Barta and Temple with polynomials for a quadratic-plus-quartic potential in a disc

(a) A particle in the unit disc, with ψ = 0 on the boundary, has H = −∇² + V with V = 2r⁴ − 20r² (ħ²/2m = 1). E₀ is its lowest energy with angular momentum ℓ = 1. Enclose E₀.
(b) As in (a), with V = 20r⁴ − 20r².
(c) As in (a), with V = 30r⁴ − 20r².

Bounds are rounded outwards (lower ones down, upper ones up), the second level without V is rounded down, and energy variances are rounded up. Gaps and percentages come from the rounded numbers as printed.

(a) Writing ψ = re^(iθ)f(r) makes f a radial function in 4 dimensions, with ∇²f = f″ + 3f′/r and weight r³.

If f > 0 inside, Barta's inequality gives E₀ ≥ inf U, where U = Hf/f.

For f = (1 − r²)(1 − r²/3) = 1 − 4r²/3 + r⁴/3, Hf = 32/3 − 28r² + 86r⁴/3 − 28r⁶/3 + 2r⁸/3, and
  (1 − r)(1 + r)(3 − r²)(U − 51/8) = 103/8 − 117r²/2 + 637r⁴/8 − 28r⁶ + 2r⁸ = (r² − 1/2)²[(1 − r²)(24 − 2r²) + 271/10] + (81/40)(r² − 2/9)² ≥ 0
so E₀ ≥ 51/8 = 6.375.

For f = (1 − r²)(1 − r⁴/3) = 1 − r² − r⁴/3 + r⁶/3, Hf = 8 − 12r² + 6r⁴ + 14r⁶/3 − 22r⁸/3 + 2r¹⁰/3, and
  (3 − r⁴)(U − 22/3) = 2 − 12r² + 40r⁴/3 + 20r⁶ − 2r⁸ = r²(r² − 1/3)²(56/3 − 2r²) + 26(r² − 95/351)² + 904/9477 ≥ 0
so E₀ ≥ 22/3 > 7.3333.

Without V the second level of this sector is j² > 49, with j the second zero of the Bessel function of order 1. As
  V + 18 = 18 − 20r² + 2r⁴ = (1 − r²)(18 − 2r²) ≥ 0
H's second level is E₁ ≥ 49 − 18 = 31 = ρ. If E₁ ≥ ρ, then (H − E₀)(H − ρ) ≥ 0, so a state of mean energy η < ρ and variance σ² gives Temple's bounds η − σ²/(ρ − η) ≤ E₀ ≤ η.

For f = 1 − 9r²/8 − r⁴/8 + r⁶/4, (H − 8)f = 1 − 8r² + 27r⁴/2 − 7r⁶/4 − 21r⁸/4 + r¹⁰/2. Averaging over the normalized measure, ⟨rⁿ⟩ = 4/(n + 4). Then
  ‖f‖² = ⟨1 − 9r²/4 + 65r⁴/64 + 25r⁶/32 − 35r⁸/64 − r¹⁰/16 + r¹²/16⟩ = 1 − 3/2 + 65/128 + 5/16 − 35/192 − 1/56 + 1/64 = 365/2688
  (f, (H − 8)f) = ⟨1 − 73r²/8 + 179r⁴/8 − 251r⁶/16 − 223r⁸/32 + 10r¹⁰ − 11r¹²/32 − 11r¹⁴/8 + r¹⁶/8⟩ = 1 − 73/12 + 179/16 − 251/40 − 223/96 + 20/7 − 11/128 − 11/36 + 1/40 = −25/8064
  ‖(H − 8)f‖² = ⟨1 − 16r² + 91r⁴ − 439r⁶/2 + 799r⁸/4 + 151r¹⁰/4 − 2347r¹²/16 + 255r¹⁴/8 + 413r¹⁶/16 − 21r¹⁸/4 + r²⁰/4⟩ = 1 − 32/3 + 91/2 − 439/5 + 799/12 + 151/14 − 2347/64 + 85/12 + 413/80 − 21/22 + 1/24 = 4691/73920
so η = 8 + (−25/8064)/(365/2688) = 1747/219 and σ² = (4691/73920)/(365/2688) − (5/219)² < 0.467. Thus E₀ ≥ 1747/219 − 0.467/(31 − 1747/219) > 7.9568.

So 7.9568 ≤ E₀ ≤ 7.9772, a gap of 0.14% of the kinetic energy (15.0). Numerically (uncertified) E₀ ≈ 7.97318. On the same scale the lower bounds 6.3750, 7.3333 and 7.9568 miss it by 11%, 4.3% and 0.11%, and the upper by 0.027%.

(b) For f = (1 − r²)(1 − r²/2) = 1 − 3r²/2 + r⁴/2, Hf = 12 − 32r² + 50r⁴ − 40r⁶ + 10r⁸, and
  (2 − r²)(U − 89/9) = 38/9 − 271r²/9 + 60r⁴ − 20r⁶ = (r² − 3/10)²(421/9 − 20r²) + (11/9)(r² − 1/10)² ≥ 0
so E₀ ≥ 89/9 > 9.888.

As
  V + 5 = 5 − 20r² + 20r⁴ = 20(r² − 1/2)² ≥ 0
H's second level is E₁ ≥ 49 − 5 = 44 = ρ.

For f = 1 − 3r²/2 + r⁴/2, (H − 11)f = 1 − 31r²/2 + 89r⁴/2 − 40r⁶ + 10r⁸. Averaging over the normalized measure, ⟨rⁿ⟩ = 4/(n + 4). Then
  ‖f‖² = ⟨1 − 3r² + 13r⁴/4 − 3r⁶/2 + r⁸/4⟩ = 1 − 2 + 13/8 − 3/5 + 1/12 = 13/120
  (f, (H − 11)f) = ⟨1 − 17r² + 273r⁴/4 − 229r⁶/2 + 369r⁸/4 − 35r¹⁰ + 5r¹²⟩ = 1 − 34/3 + 273/8 − 229/5 + 123/4 − 10 + 5/4 = −1/120
  ‖(H − 11)f‖² = ⟨1 − 31r² + 1317r⁴/4 − 2919r⁶/2 + 12961r⁸/4 − 3870r¹⁰ + 2490r¹² − 800r¹⁴ + 100r¹⁶⟩ = 1 − 62/3 + 1317/8 − 2919/5 + 12961/12 − 7740/7 + 1245/2 − 1600/9 + 20 = 629/2520
so η = 11 + (−1/120)/(13/120) = 142/13 and σ² = (629/2520)/(13/120) − (1/13)² = 8156/3549. Thus E₀ ≥ 142/13 − (8156/3549)/(44 − 142/13) = 49004/4515 > 10.853.

So 10.853 ≤ E₀ ≤ 10.924, a gap of 0.48% of the kinetic energy (14.7). Numerically (uncertified) E₀ ≈ 10.8924. On the same scale the lower bounds 9.888 and 10.853 miss it by 6.8% and 0.27%, and the upper by 0.21%.

(c) For f = (1 − r²)(1 − r²/2) = 1 − 3r²/2 + r⁴/2, Hf = 12 − 32r² + 60r⁴ − 55r⁶ + 15r⁸, and
  (2 − r²)(U − 52/5) = 16/5 − 148r²/5 + 80r⁴ − 30r⁶ = (r² − 1/5)²(66 − 30r²) + 2(r² − 1/2)² + 3/50 ≥ 0
so E₀ ≥ 52/5 = 10.4.

For f = (1 − r²)(1 − 4r²/5 + r⁴/5) = 1 − 9r²/5 + r⁴ − r⁶/5, Hf = 72/5 − 44r² + 378r⁴/5 − 74r⁶ + 34r⁸ − 6r¹⁰, and
  (5 − 4r² + r⁴)(U − 172/15) = 44/3 − 1532r²/15 + 3278r⁴/15 − 140r⁶ + 30r⁸ = (r² − 1/3)²[30(r² − 2)² + 51/5] + 5(r² − 1/5)² ≥ 0
so E₀ ≥ 172/15 > 11.466.

As
  V + 10/3 = 10/3 − 20r² + 30r⁴ = 30(r² − 1/3)² ≥ 0
H's second level is E₁ ≥ 49 − 10/3 > 45 = ρ.

For f = 1 − 13r²/8 + 5r⁴/8, (H − 12)f = 1 − 31r²/2 + 55r⁴ − 245r⁶/4 + 75r⁸/4. Averaging over the normalized measure, ⟨rⁿ⟩ = 4/(n + 4). Then
  ‖f‖² = ⟨1 − 13r²/4 + 249r⁴/64 − 65r⁶/32 + 25r⁸/64⟩ = 1 − 13/6 + 249/128 − 13/16 + 25/192 = 37/384
  (f, (H − 12)f) = ⟨1 − 137r²/8 + 1293r⁴/16 − 2565r⁶/16 + 4885r⁸/32 − 275r¹⁰/4 + 375r¹²/32⟩ = 1 − 137/12 + 1293/32 − 513/8 + 4885/96 − 275/14 + 375/128 = 33/896
  ‖(H − 12)f‖² = ⟨1 − 31r² + 1401r⁴/4 − 3655r⁶/2 + 19845r⁸/4 − 29275r¹⁰/4 + 93025r¹²/16 − 18375r¹⁴/8 + 5625r¹⁶/16⟩ = 1 − 62/3 + 1401/8 − 731 + 6615/4 − 29275/14 + 93025/64 − 6125/12 + 1125/16 = 737/1344
so η = 12 + (33/896)/(37/384) = 3207/259 and σ² = (737/1344)/(37/384) − (99/259)² < 5.55. Thus E₀ ≥ 3207/259 − 5.55/(45 − 3207/259) > 12.212.

So 12.212 ≤ E₀ ≤ 12.383, a gap of 1.2% of the kinetic energy (14.7). Numerically (uncertified) E₀ ≈ 12.3621. On the same scale the lower bounds 10.400, 11.466 and 12.212 miss it by 13%, 6.1% and 1.0%, and the upper by 0.14%.